Weighted clusters for the spin-1 Heisenberg model on a bond-depleted face-centred cubic lattice, J = (0.2, 1, 0.3)

Spins 1 sit on an infinite face-centred cubic lattice with 1/2 of its bonds removed. Its 3D cell has two sites (A1, A2), and A1(1,0,−1) is A1 shifted by (1,0,−1) cells. Each cell's six bonds form three symmetry classes:
class 1, J₁ = 0.2: A1–A1(1,0,−1), A2–A2(1,0,−1) (making chains)
class 2, J₂ = 1: A1–A1(1,0,0), A2–A2(0,0,1) (making chains)
class 3, J₃ = 0.3: A1–A2, A1–A2(0,1,−1) (making chains)
H = Σ J Sᵢ·Sⱼ counts each bond once, with ħ = 1. Bound the ground-state energy per site, e.

Bounds are rounded outwards (lower ones down, upper ones up), and a tiny safety margin can shift even round values. Unless stated otherwise, gaps and percentages come from the printed numbers.

Let c₁, c₂, c₃ be the means of ⟨S·S⟩ over each class. Then e = 0.2 c₁ + c₂ + 0.3 c₃. Adding angular momenta shows 2c₂ + c₃ ≥ −4 on a three-arm star (A1, A2, A1(1,0,0), A1(−1,0,0)) and c₁ + 2c₂ ≥ −4 on a three-arm star (A1, A1(1,0,0), A1(−1,0,0), A1(1,0,−1)). Multiplying by 0.3 and 0.2 and summing gives e ≥ −2.0000.

Any state bounds e from above. These repeat a unit along the given cell vectors, perhaps with commuting or disjoint gates on top, so that interval arithmetic can evaluate them on the infinite lattice.
optimized unit | repeated by | e ≤
eight unentangled spins | (2,0,0) (1,1,−1) (0,0,2) | −1.2224
eight spins with 24 commuting gates exp(−iθSᶻSᶻ), one a bond, in local axes | (2,0,0) (1,1,−1) (0,0,2) | −1.4597
one 10-site, one 8-site and one 6-site cluster | (3,1,−3) (1,0,2) (1,−1,−1) | −1.3945
two 8-site clusters joined by three 3-site and one 2-site gate | (2,1,−1) (1,0,2) (1,−1,−1) | −1.4497

For Anderson's cluster bound, spread one cell's total couplings, 0.4 for c₁, 2 for c₂ and 0.6 for c₃, over the matching terms in a cluster, to make an operator W. Averaged over its symmetry copies, ⟨W⟩ = 2e in the ground state, so e ≥ λ/2 for its lowest eigenvalue λ. The weights can be tuned, and other terms added with weights that cancel over equivalent places, since neither changes that average. These are five of 38 clusters tried with tuned weights, each the best trade-off of bound and simplicity in its size range, except IV, picked as a weaker contrast:
I, a pentagon with one of its 18 neighbours: A1, A2, A2(0,0,1), A1(0,0,1), A1(1,0,0), A2(1,0,0)
II, a pentagon with two of its 18 neighbours: A1, A2, A2(0,0,1), A2(1,0,0), A1(1,0,0), A1(0,0,1), A1(2,0,0)
III, a pentagon with three of its 18 neighbours: A1, A2, A2(0,0,1), A2(1,0,0), A1(1,0,0), A1(0,0,1), A2(1,0,−1), A1(2,0,0)
IV, a class-3 bond with six of its ten neighbours: A1, A2, A1(−1,0,1), A2(−1,0,1), A1(1,0,0), A2(0,0,−1), A1(−1,0,0), A2(0,0,1)
V, a square with six of its 16 neighbours: A1, A2, A2(1,0,−1), A1(1,0,−1), A1(1,0,0), A2(0,0,−1), A1(0,0,−1), A2(1,0,0), A1(2,0,−1), A2(1,0,−2)

The table has certified lower bounds on e, with the number of free weights in brackets. The gap is from a row's best bound to the best trial state's energy, relative to that energy's magnitude, 1.4597.
cluster | sites | bonds by class | equal weights | tuned weights | added pair terms | added four-site terms | gap | seconds
I | 6 | 2+2+3 | −2.1361 | −2.1105 (4) | −2.0830 (16) | −2.0830 (19) | 43% | 0.1
II | 7 | 2+3+3 | −1.8722 | −1.8254 (5) | −1.7008 (20) | −1.6998 (23) | 16% | 0.7
III | 8 | 3+4+3 | −1.9184 | −1.8102 (7) | −1.6979 (32) | −1.6926 (65) | 16% | 6
IV | 8 | 2+4+2 | −2.0034 | −1.9061 (2) | −1.7042 (8) | none free | 17% | 0.8
V | 10 | 4+6+4 | −1.8056 | −1.7513 (5) | −1.6850 (22) | not run | 15% | 30
On V, tuned weights close 16% of the gap from −1.8056 and added pair terms 19%. The 7 sites of II beat the 8 of IV by 0.0044.

Number the sites of V from 1 to 10. Each row's terms share its weight evenly.
for | terms | equal weight | mean in a ground state of that W | tuned weight
c₁ | 1–4, 2–3 | 0.2 | −0.634 | 0.32
c₁ | 5–9, 6–10 | 0.2 | −0.761 | 0.08
c₂ | 1–5, 2–6 | 2/3 | −1.790 | 0.28
c₂ | 3–8, 4–7 | 2/3 | −1.406 | 0.91
c₂ | 3–10, 4–9 | 2/3 | −1.500 | 0.81
c₃ | 1–2 | 0.15 | −0.015 | 0.09
c₃ | 3–4 | 0.15 | 0.029 | 0.29
c₃ | 5–8, 6–7 | 0.3 | −0.680 | 0.22
Equal weights let c₂ be −1.790 on 1–5 but −1.406 on the equivalent 3–8. Tuning gives these two terms the weights 0.14 and 0.46, and both means become −1.420 in a mixture of the tuned W's lowest states. For total Sᶻ = 0, 1, 2, 3, 4, W's lowest levels are −3.5029, −3.5029, −3.4415, −3.2257, −2.9845, and no other sector goes below the least of them. With these rounded weights, interval Cholesky factorization proves W ≥ −3.5029, so e ≥ −1.7515. The table's −1.7513 comes from a separate certificate, with the weights tuned to seven decimals.

That optimum still tells apart operators that the lattice makes equivalent. Added terms equalize the sets (a), (b) and (c) in turn, each the best of up to four tried, using four of the 17 further free weights.
set | added terms | mean just before its turn | weight
(a) | S·S on 1–3, 2–4 | 0.326 | 0.136
(a) | S·S on 7–10, 8–9 | −0.308 | −0.136
(b) | S·S on 1–7, 2–8 | 0.820 | 0.281
(b) | S·S on 3–6, 4–5 | 0.637 | −0.281
(c) | S·S on 1–6, 2–5 | 0.059 | −0.025
(c) | S·S on 3–5, 4–6 | 0.060 | −0.098
(c) | S·S on 3–9, 4–10 | 0.161 | 0.123
The eight earlier weights are now 0.546, −0.146, −0.001, 0.986, 1.015, 0.017, 0.582, 0.001. With this rounding, W ≥ −3.3731, so e ≥ −1.6866, a gain of 0.0649. With unrounded weights, the three steps bring 71.6%, 23.6% and 4.8% of the gain. The table's −1.6850 comes from a separate certificate, with all 22 free weights tuned to seven decimals.

The best lower bound is the table's entry for V with added pair terms, whose certificate isn't printed. So −1.6850 ≤ e ≤ −1.4597, which is 0.2373 to 0.4626 below the unentangled state's −1.2224. Diagonalizing 10 sites with periods (2,1,−2) (1,0,1) (0,1,1) gives an uncertified −1.3778, which the upper bound rules out for the infinite lattice.
uncertified mean | optimum of cluster V | best trial state | difference × coefficient in e
c₁ | −0.8859 | −0.8790 | 0.0014
c₂ | −1.3904 | −1.2458 | 0.1446
c₃ | −0.3912 | −0.1274 | 0.0791
The last column adds up to 0.2251, which differs from cluster V's gap of 0.2253 owing to rounding.

Retuning cluster III, without added terms, at other values of J₃ gives these bounds, beside its uncertified means:
J₃ | e ≥ | c₁ | c₂ | c₃
−0.3 | −1.7819 | −0.81 | −1.45 | 0.57
−0.1 | −1.6820 | −0.94 | −1.45 | 0.41
0.1 | −1.6904 | −0.93 | −1.46 | −0.48
0.5 | −1.9870 | −0.56 | −1.35 | −1.05
0.7 | −2.2213 | −0.40 | −1.25 | −1.27
1.1 | −2.7775 | −0.14 | −1.10 | −1.50
Used as a trial state at another J₃, the original ground state has energy e + (c₃)(J₃ − 0.3), which can't be below that row's bound. Since e ≤ −1.4597, J₃ = 1.1 gives c₃ ≥ (−2.7775 + 1.4597)/0.8 ≥ −1.648 and J₃ = −0.3 gives c₃ ≤ (−1.7819 + 1.4597)/(−0.6) ≤ 0.537.